Beyond T2 with three-electron density matrices: MgF⁺ at 2.1 Å, (6e, 7o)

The bond is stretched from 1.72 to 2.1 Å. H is the Coulomb Hamiltonian of 6 electrons in the 7 natural orbitals of a ¹A₁ CASSCF/cc-pVDZ solution, with 7 inner orbitals (5 a₁, 1 b₁, 1 b₂) kept full. This finite model is defined by its integrals in double precision, and its lower bounds say nothing about the continuum.

Orbitals (C2v labels; main atomic weights; outer means beyond the valence shells):
1 (b₂), 2 (b₁): F 2pπ
3 (a₁): σ on F; F 2p 84%, Mg 3s 11%
4 (a₁): partly outer σ
5 (b₂), 6 (b₁): outer F pπ
7 (a₁): outer F d

The determinant Φ with occupations |2220000⟩ lies at −298.7681 hartree. E is H's lowest singlet eigenvalue, in millihartree (mEh) from there, and −E will be called the correlation energy. How much of the gap that the two-electron conditions leave do the four three-electron conditions close, and which of them matter?

Energy bounds are rounded outwards (lower ones down, upper ones up). The gaps and percentages that follow come from the printed numbers, except the last sentence's shares, which are rounded to add up to 100%.

⟨H⟩ is linear in the one- and two-electron density matrices (the moments), so its minimum under conditions that every state obeys is a lower bound, here certified in interval arithmetic. The minimizing moments are called the optimum. With annihilators a, occupations n = a†a and their total N, ⟨B†B⟩ ≥ 0 for any linear combination B of monomials aa (D), a†a† (Q) or a†a (G). For aaa (T1) or a†aa (T2), the three-electron terms cancel in ⟨B†B + BB†⟩ ≥ 0. The moments are spin-invariant, and obey the sum rules ⟨X(N − 6)⟩ = ⟨XS_z⟩ = 0 for X = 1 or a†a.

Full CI (142 ¹A₁ functions) gives a state Ψ with the leading weights |2220000⟩ 0.962, |2202000⟩ 0.0094, |1211100⟩ 0.0075, |2111010⟩ 0.0074, |1120110⟩ 0.0053, |0220200⟩ 0.0032. Ψ proves E ≤ −113.6863 and is numerically exact, so a lower bound's gap to that is its own slack. With two-electron moments alone:
conditions | E ≥ | gap | gap over −E | seconds
DQG | −116.62 | 2.9337 | 2.6% | 0.1
DQG+T1 | −115.92 | 2.2337 | 2.0% | 0.2
DQG+T1+T2 | −113.997 | 0.3107 | 0.27% | 1.1

T1 and T2 each ask only that a sum of two squares be positive. With three-electron moments as further unknowns, each square can be held positive alone: ⟨B†B⟩ ≥ 0 for B of type aaa (D3) and a†a†a† (Q3), which add up to T1, and a†aa (E3) and a†a†a (F3), which add up to T2. The sum rules, now also with X = a†a†aa, tie the 20 electron triples to the 15 pairs. The unknowns grow from 209 to 2,027, and the new conditions are matrices of these sizes, by spatial symmetry.
operators | a₁ | a₂ | b₁ | b₂
D3, Q3, spin 1/2 | 32 | 24 | 28 | 28
D3, Q3, spin 3/2 | 7 | 12 | 8 | 8
E3, F3, spin 1/2 | 99 | 72 | 86 | 86
E3, F3, spin 3/2 | 39 | 36 | 36 | 36

Each line below adds some of them to DQG+T1+T2. An eigenvalue is the least value of a condition's mean square over B with coefficients of norm 1, and the last column has those below −10⁻⁵ of the conditions left out, at the optimum found. That optimum is uncertified. Its three-electron moments do not enter ⟨H⟩ and need not be unique, so one violated inequality can sometimes be mended at no cost, even where the whole condition cannot.
added | E ≥ | gap over −E | share of the DQG+T1+T2 gap closed | seconds | eigenvalues
D3 and Q3 | −113.997 | 0.27% | 0% | 10 | E3 −0.0029, F3 −0.0029
E3 | −113.6983 | 0.011% | 96% | 11 | Q3 −0.00002, F3 −0.00006
F3 | −113.7145 | 0.025% | 91% | 11 | D3 −0.00020, E3 −0.00028
E3 and F3 | −113.6937 | 0.0065% | 98% | 14 | –
all four | −113.6937 | 0.0065% | 98% | 14 | –

With D3 and Q3, the optimum violates F3, for example on orbitals 3 [σ on F] and 7 [outer F d]. For B = a†₃↑a†₃↓a₇↓, B†B = (1−n₃↑)(1−n₃↓)n₇↓ = n₇↓ − n₃↑n₇↓ − n₃↓n₇↓ + n₃↑n₃↓n₇↓ has the mean 0.00002 in Ψ, but −0.00007 in that optimum. T2 lets this pass, because the optimum's ⟨BB†⟩ is about 0.97, which makes up for it. Imposing this inequality alone gains next to nothing.

With F3, the optimum violates E3, for example on orbitals 2 [F 2pπ], 3 [σ on F], 4 [partly outer σ], 6 [outer F pπ] and 7 [outer F d]. Take B₁ = a†₄↓a₂↓a₂↑, B₂ = a†₃↓a₂↓a₂↑, B₃ = a†₄↓a₇↓a₇↑ and B₄ = a†₃↓a₆↓a₆↑.
rounded mean of | Ψ | optimum
B₁†B₁ = n₂↑n₂↓(1−n₄↓) = n₂↑n₂↓ − n₂↑n₂↓n₄↓ | 0.96928 | 0.96925
B₂†B₂ = n₂↑n₂↓(1−n₃↓) | 0.01336 | 0.01336
B₃†B₃ = (1−n₄↓)n₇↑n₇↓ | 0.00050 | 0.00051
B₄†B₄ = (1−n₃↓)n₆↑n₆↓ | 0.00026 | 0.00027
B₁†B₂ = −n₂↑n₂↓a†₃↓a₄↓ | −0.00071 | −0.00071
B₁†B₃ = (1−n₄↓)a†₂↑a†₂↓a₇↓a₇↑ | −0.02049 | −0.02046
B₁†B₄ = a†₂↑a†₂↓a₄↓a†₃↓a₆↓a₆↑ = −a†₂↑a†₂↓a†₃↓a₆↓a₆↑a₄↓ | −0.00306 | −0.00312
B₂†B₃ = a†₂↑a†₂↓a₃↓a†₄↓a₇↓a₇↑ = −a†₂↑a†₂↓a†₄↓a₇↓a₇↑a₃↓ | −0.00012 | −0.00010
B₂†B₄ = (1−n₃↓)a†₂↑a†₂↓a₆↓a₆↑ | −0.00155 | −0.00157
B₃†B₄ = a†₇↑a†₇↓a₄↓a†₃↓a₆↓a₆↑ = −a†₃↓a†₇↑a†₇↓a₆↓a₆↑a₄↓ | 0.00008 | −0.00008
For B = B₁ + 4B₂ + 31B₃ + 32B₄, the last column gives ⟨B†B⟩ = 0.96925 + 16×0.01336 + 961×0.00051 + 1024×0.00027 − 8×0.00071 − 62×0.02046 − 64×0.00312 − 248×0.00010 − 256×0.00157 − 1984×0.00008 = −0.10972, against 0.19004 in Ψ. T2 lets this pass, because the optimum's ⟨BB†⟩ is about 997, which makes up for it. Imposing this 4×4 block alone gives E ≥ −113.7143, closing 0.7% of the gap of that rung.

The optima can be compared with Ψ. In this selection, n with no arrow counts both spins, and S is an orbital's spin.
rounded mean of | Ψ | all four | DQG+T1+T2 | DQG
n₁ | 1.979 | 1.979 | 1.979 | 1.978
n₂ | 1.979 | 1.979 | 1.978 | 1.978
n₃ | 1.965 | 1.965 | 1.964 | 1.962
n₄ | 0.036 | 0.036 | 0.036 | 0.039
n₅ | 0.020 | 0.020 | 0.021 | 0.021
n₆ | 0.020 | 0.020 | 0.020 | 0.021
n₇ | 0.001 | 0.001 | 0.001 | 0.001
a†₄↑a†₄↓a₃↓a₃↑ | −0.097 | −0.097 | −0.097 | −0.105
a†₅↑a†₅↓a₁↓a₁↑ | −0.058 | −0.058 | −0.058 | −0.059
a†₆↑a†₆↓a₂↓a₂↑ | −0.057 | −0.057 | −0.057 | −0.059
S₃·S₄ | −0.010 | −0.010 | −0.010 | −0.010
S₁·S₅ | −0.009 | −0.009 | −0.009 | −0.009

So −113.6937 ≤ E ≤ −113.6863. The three-electron conditions divide the gap by about 0.3107/0.0074 = 42, for 13 times the run time. What is left is the sum of the certificate's squares in Ψ. In the one found, before rounding, E3 holds 62%, F3 holds 36% and the others 2%.